Electron capture from He⁺ (n = 3) into Na¹⁰⁺ (n = 12)

An electron in ℝ³ has H = −½Δ − 11/r_A − 2/r_B in atomic units, with A and B fixed R apart. In ξ = (r_A+r_B)/R and η = (r_B−r_A)/R, the level 13qπ of NaHe¹²⁺ has axial angular momentum m = 1, no node in ξ and 11 nodes in η, and 14rπ has one more in η (the names are those of the united atom). How close do their energies E come for 37 ≤ R ≤ 50?

Bounds are rounded outwards (lower ones down, upper ones up). Percentages and the tables' bounds on the gap come from the printed numbers.

A's n = 12 parabolic state with n₁ = 0, n₂ = 10 has E ≈ −0.4201 − 2/R − 360/(11R²) − 543.9/R³, and B's n = 3 state with n₂ = 1 has E ≈ −2/9 − 11/R − 99/(4R²) + 99/(4R³). To order 1/R these uncertified curves meet at 9/(19/96) = 45.5, and with all their terms at 43.0. Their combinations have 10 + 1 = 11 or 12 nodes in η.

With E = −2p²/R², 2r_Ar_B(H−E) is the sum of X = −∂(ξ²−1)∂ + 1/(ξ²−1) + p²(ξ²−1) − 13Rξ on ξ > 1 and Y = −∂(1−η²)∂ + 1/(1−η²) + p²(1−η²) − 9Rη on |η| < 1. Both levels use X's lowest eigenvalue α, with Y's twelfth or 13th β. Those never coincide, so 13qπ and 14rπ can't cross. As α + β grows with p and vanishes at a level, the level is above a trial energy exactly when α + β > 0 there. On Laguerre and Legendre series, X and Y are diagonal plus a sum of squares. Dropping the squares beyond a cut gives exact floors under α and β, and zeroing the coefficients beyond it gives ceilings.
At R = 42.15 and p = 21.07, 13qπ has α ≤ −491.8 and β ≤ 491.5, so α + β ≤ −0.3, and 14rπ has α ≥ −491.9 and β ≥ 492.3, so α + β ≥ 0.4. In Y, 443.9(1−η²) − 379.4η crests at η = −0.43 with the value 525.0, 33.5 above 13qπ's β ≈ 491.5, so the electron has to tunnel from B to A.

At 42.15, cuts at N Laguerre and L Legendre terms give:
N | L | 13qπ | 14rπ | apart by at least | time
2 | 23 | [−0.954, −0.498] | [−0.780, −0.454] | overlap | 30 ms
3 | 26 | [−0.679, −0.499] | [−0.575, −0.479] | overlap | 30 ms
3 | 29 | [−0.513, −0.499] | [−0.502, −0.495] | overlap | 30 ms
3 | 32 | [−0.5021, −0.5002] | [−0.5006, −0.4986] | overlap | 30 ms
4 | 35 | [−0.50044, −0.50041] | [−0.49886, −0.49882] | 0.00155 | 30 ms
5 | 38 | [−0.50042, −0.50041] | [−0.49883, −0.49882] | 0.00158 | 50 ms

From 37 to 50 the two trade places. The last column has each one's probability (uncertified) of being on B's side of the crest in Y's potential.
R | 13qπ | 14rπ | gap ≤ | on B
37 | [−0.543, −0.542] | [−0.522, −0.521] | 0.022 | 0.93, 0.09
41 | [−0.5083, −0.5082] | [−0.5036, −0.5035] | 0.0048 | 0.92, 0.08
41.8 | [−0.5026, −0.5025] | [−0.5005, −0.5004] | 0.0022 | 0.75, 0.25
42.15 | [−0.500418, −0.500417] | [−0.498830, −0.498829] | 0.00159 | 0.42, 0.58
42.5 | [−0.4989, −0.4988] | [−0.4968, −0.4967] | 0.0022 | 0.13, 0.87
43 | [−0.4971, −0.4970] | [−0.4935, −0.4934] | 0.0037 | 0.03, 0.97
50 | [−0.481, −0.480] | [−0.454, −0.453] | 0.028 | <0.01, >0.99

A table says nothing between its rows, but the product RE falls as R grows, by the virial theorem. So on a stretch [x, y] the gap is at least (y × 14rπ's floor at y − x × 13qπ's ceiling at x)/y. For instance,
on [47.4, 50], (47.4×0.485 − 50×0.454)/50 ≥ 0.00578;
on [45.7, 47.4], (45.7×0.489 − 47.4×0.467)/47.4 ≥ 0.00446;
on [44.6, 45.7], (44.6×0.492 − 45.7×0.477)/45.7 ≥ 0.00315;
on [42.199, 42.271], (42.199×0.50016 − 42.271×0.49817)/42.271 ≥ 0.00113;
on [42.129, 42.199], (42.129×0.50052 − 42.199×0.49857)/42.199 ≥ 0.00111;
on [42.057, 42.129], (42.057×0.50093 − 42.129×0.49894)/42.129 ≥ 0.00113;
on [37.3, 39.1], (37.3×0.539 − 39.1×0.512)/39.1 ≥ 0.00218;
on [37, 37.3], (37×0.542 − 37.3×0.52)/37.3 ≥ 0.0176.
24 stretches prove a gap of at least 0.00100, 42 stretches (1.9 s) prove 0.00145, and 83 stretches (4.1 s) prove 0.00156. So the least gap is in [0.00156, 0.00159], which fixes it to 1.9%; its top end is 0.72% of He⁺'s n = 3 binding energy.

The slopes of the two series differ by 9/R² − 16.0/R³ − 1706/R⁴ = 0.00430 at R = 42.2. With that, Landau–Zener theory (no bound) gives even odds of capture in one passage at the radial speed π(0.00159)²/(2 ln 2 × 0.00430) = 0.0013.